Josephson array at offset charge 2/5 on the honeycomb lattice with second neighbours: moment bootstrap

On the infinite honeycomb lattice with second neighbours (short bonds to first and long bonds to second neighbours), each site has a phase θ and an integer charge n = −i∂/∂θ. A site has 3 short bonds and 6 long bonds. With ν = n − 2/5 and θ_ij = θ_i − θ_j,
H = ½ Σ ν_i² − (1/8) Σ_short cos θ_ij − (1/16) Σ_long cos θ_ij.
Bound the ground-state energy per site, e.

Bounds and proved ranges are rounded outwards (lower ends down, upper ends up). Gaps come from the rounded bounds.

A first lower bound is an uncertainty relation. Let C + iS = (1/8) Σ_short exp i(θ − θ_j) + (1/16) Σ_long exp i(θ − θ_j) around a site, so that C² + S² ≤ 9/16. For A = ν − i(2/3)S, A†A ≥ 0 reads ν² ≥ (2/3)C − (4/9)S². A site's energy is at least ½ν² − ½C ≥ (2/9)C² − (1/6)C − 1/8, so e ≥ −5/32. Using instead ν² ≥ 0.16 and C ≤ 3/4 gives −0.295.

Trial states give the upper bounds −0.0080 from a mean-field product with ⟨n⟩ = 0.37 and |⟨exp iθ⟩| = 0.66; −0.0102 from a product of clusters of 4 sites.

The bootstrap works with the moments of a large periodic lattice's ground state, which stays a ground state when averaged over the space group, complex conjugation and the global phase. Let 1 be a neighbour of site 0 across a short bond and 2 be a neighbour across a long bond, with a prime for another such neighbour, and average over the choices. Products are Weyl-ordered. Then
e = ½⟨ν²⟩ − (3/16)⟨cos(θ₀ − θ₁)⟩ − (3/16)⟨cos(θ₀ − θ₂)⟩.
Minimizing this under constraints that the ground state obeys gives a lower bound. For any operators O, the matrix ⟨O†O′⟩ is positive (positivity), and ⟨[H, O]⟩ = 0 (stationarity). As no O can lower the energy, the matrix G(O, O′) = ½⟨O†[H, O′] + O′†[H, O]⟩ is positive too (stability). For example,
⟨[H, ν₀ exp i(θ₀ − θ₁)]⟩ = −1/16 − (1/8)⟨cos(θ₁ − θ₁′)⟩ − (3/16)⟨cos(θ₁ − θ₂)⟩ − ⟨ν₀ν₁ cos(θ₀ − θ₁)⟩ + ⟨ν₀² cos(θ₀ − θ₁)⟩ + (1/16)⟨cos(2θ₀ − 2θ₁)⟩ + (1/8)⟨cos(2θ₀ − θ₁ − θ₁′)⟩ + (3/16)⟨cos(2θ₀ − θ₁ − θ₂)⟩ = 0
⟨[H, ν₀ exp i(θ₀ − θ₂)]⟩ = −1/32 − (3/16)⟨cos(θ₁ − θ₂)⟩ − (5/32)⟨cos(θ₂ − θ₂′)⟩ − ⟨ν₀ν₂ cos(θ₀ − θ₂)⟩ + ⟨ν₀² cos(θ₀ − θ₂)⟩ + (1/32)⟨cos(2θ₀ − 2θ₂)⟩ + (3/16)⟨cos(2θ₀ − θ₁ − θ₂)⟩ + (5/32)⟨cos(2θ₀ − θ₂ − θ₂′)⟩ = 0
G(exp(iθ), exp(iθ)) = 1/2 + ⟨ν⟩
G(exp(−iθ), exp(−iθ)) = 1/2 − ⟨ν⟩
G(exp i(θ₀ − θ₁), exp i(θ₀ − θ₁)) = 1

The first rung is positivity for the operators 1, ν₀, and ν_j and exp ±iθ_0j for the 9 neighbours j of site 0. Later rungs add stationarity and stability, which grow with the moments in use, and these groups of operators (not counting any that the first rung has):
phases (10 operators): exp iθ within one step
doubles (18 operators): exp 2iθ_ij on bonds at site 0
kicks (112 operators): exp iθ_i times 1, ν_i, ν_j or exp iθ_ij, and adjoints, on the same bonds
currents (36 operators): ν_i exp ±iθ_ij there
integers: ⟨O†N(N − 1)O′⟩ is positive for phase factors O, as N = n₀ or n₀ + n_j is a whole number
Each dual certificate is checked in interval arithmetic. Its residual is controlled by a priori bounds from ⟨ν²⟩ ≤ 0.92, which holds because e is at most the energy of n = 0.

Each row keeps the earlier constraints. Where there was a choice, the first column shows the gap that each candidate would leave, and the best was taken. Gaps to −0.0102 are relative to the best trial state's gain over the state n = 0, which is 0.08 + 0.0102 = 0.0902.
gap if added | added | moments | largest matrix | e ≥ | gap | seconds (other candidates excluded)
– | first rung | 37 | 29 | −0.0987 | 98% | 0.02
phases 98%, doubles 79%, kicks 56%, currents 57%, integers 89%, stationarity 98%, stability 98% | kicks | 160 | 56 | −0.0606 | 56% | 0.1
phases 56%, doubles 56%, currents 56%, integers 38%, stationarity 54%, stability 56% | integers | 458 | 56 | −0.0445 | 38% | 0.3
phases 38%, doubles 38%, currents 30%, stationarity 35%, stability 38% | currents | 466 | 65 | −0.0373 | 30% | 0.5
phases 30%, doubles 29%, stationarity 29%, stability 30% | doubles | 502 | 83 | −0.0364 | 29% | 0.6
phases 29%, stationarity 29%, stability 29% | stationarity | 502 | 83 | −0.0360 | 29% | 0.5
phases 29%, stability 29% | phases | 502 | 83 | −0.0360 | 29% | 0.5
– | stability | 538 | 83 | −0.0360 | 29% | 0.7
The last rung has 33 stationarity equations. Its gap is 51% without integers, 35% without currents and still 29% without any one of doubles, stationarity, kicks, phases or stability.

Some optimal moments of the first and last rungs follow. They are uncertified, and quantities at an optimum use their unrounded values. Extremizing a moment on the last rung, with the energy held below the best trial state's, proves a range for it. A dash marks a first-rung moment that isn't in e.
moment | first rung | last rung | proved range
⟨ν⟩ | – | −0.04 | −0.23 to 0.18
⟨ν²⟩ | 0.15 | 0.30 | 0.23 to 0.40
⟨cos(θ₀ − θ₁)⟩ | 0.47 | 0.50 | 0.31 to 0.57
⟨cos(θ₀ − θ₂)⟩ | 0.46 | 0.48 | 0.30 to 0.56
⟨ν₀ν₁⟩ | – | −0.05 | −0.16 to 0.08
⟨cos(2θ₀ − 2θ₁)⟩ | – | 0.05 | −0.06 to 0.14
The mean charge ⟨n⟩ = ⟨ν⟩ + 2/5 is strictly between 0 and 1, which excludes a Mott insulator of integer filling. In all, −0.0360 ≤ e ≤ −0.0102. Fitted to the last rung's moments, the operator A ≈ ν₀ + 0.044 − 0.17i Σ_short sin θ_0j − 0.11i Σ_long sin θ_0j + 0.037i Σ_short sin 2θ_0j + 0.023i Σ_long sin 2θ_0j has ⟨A†A⟩ = 0.023 before rounding, against 0.30 for its first term alone, so its square is a nearly tight constraint.

With kicks, integers, currents, doubles and stationarity added, at other Josephson couplings:
factor | e ≥ | trial state's e | ⟨ν⟩
1/4 | 0.0777 | 0.0790 | −0.41 to −0.18
1/2 | 0.048 | 0.061 | −0.34 to 0.12
2 | −0.245 | −0.200 | −0.31 to 0.30
4 | −0.748 | −0.703 | −0.30 to 0.30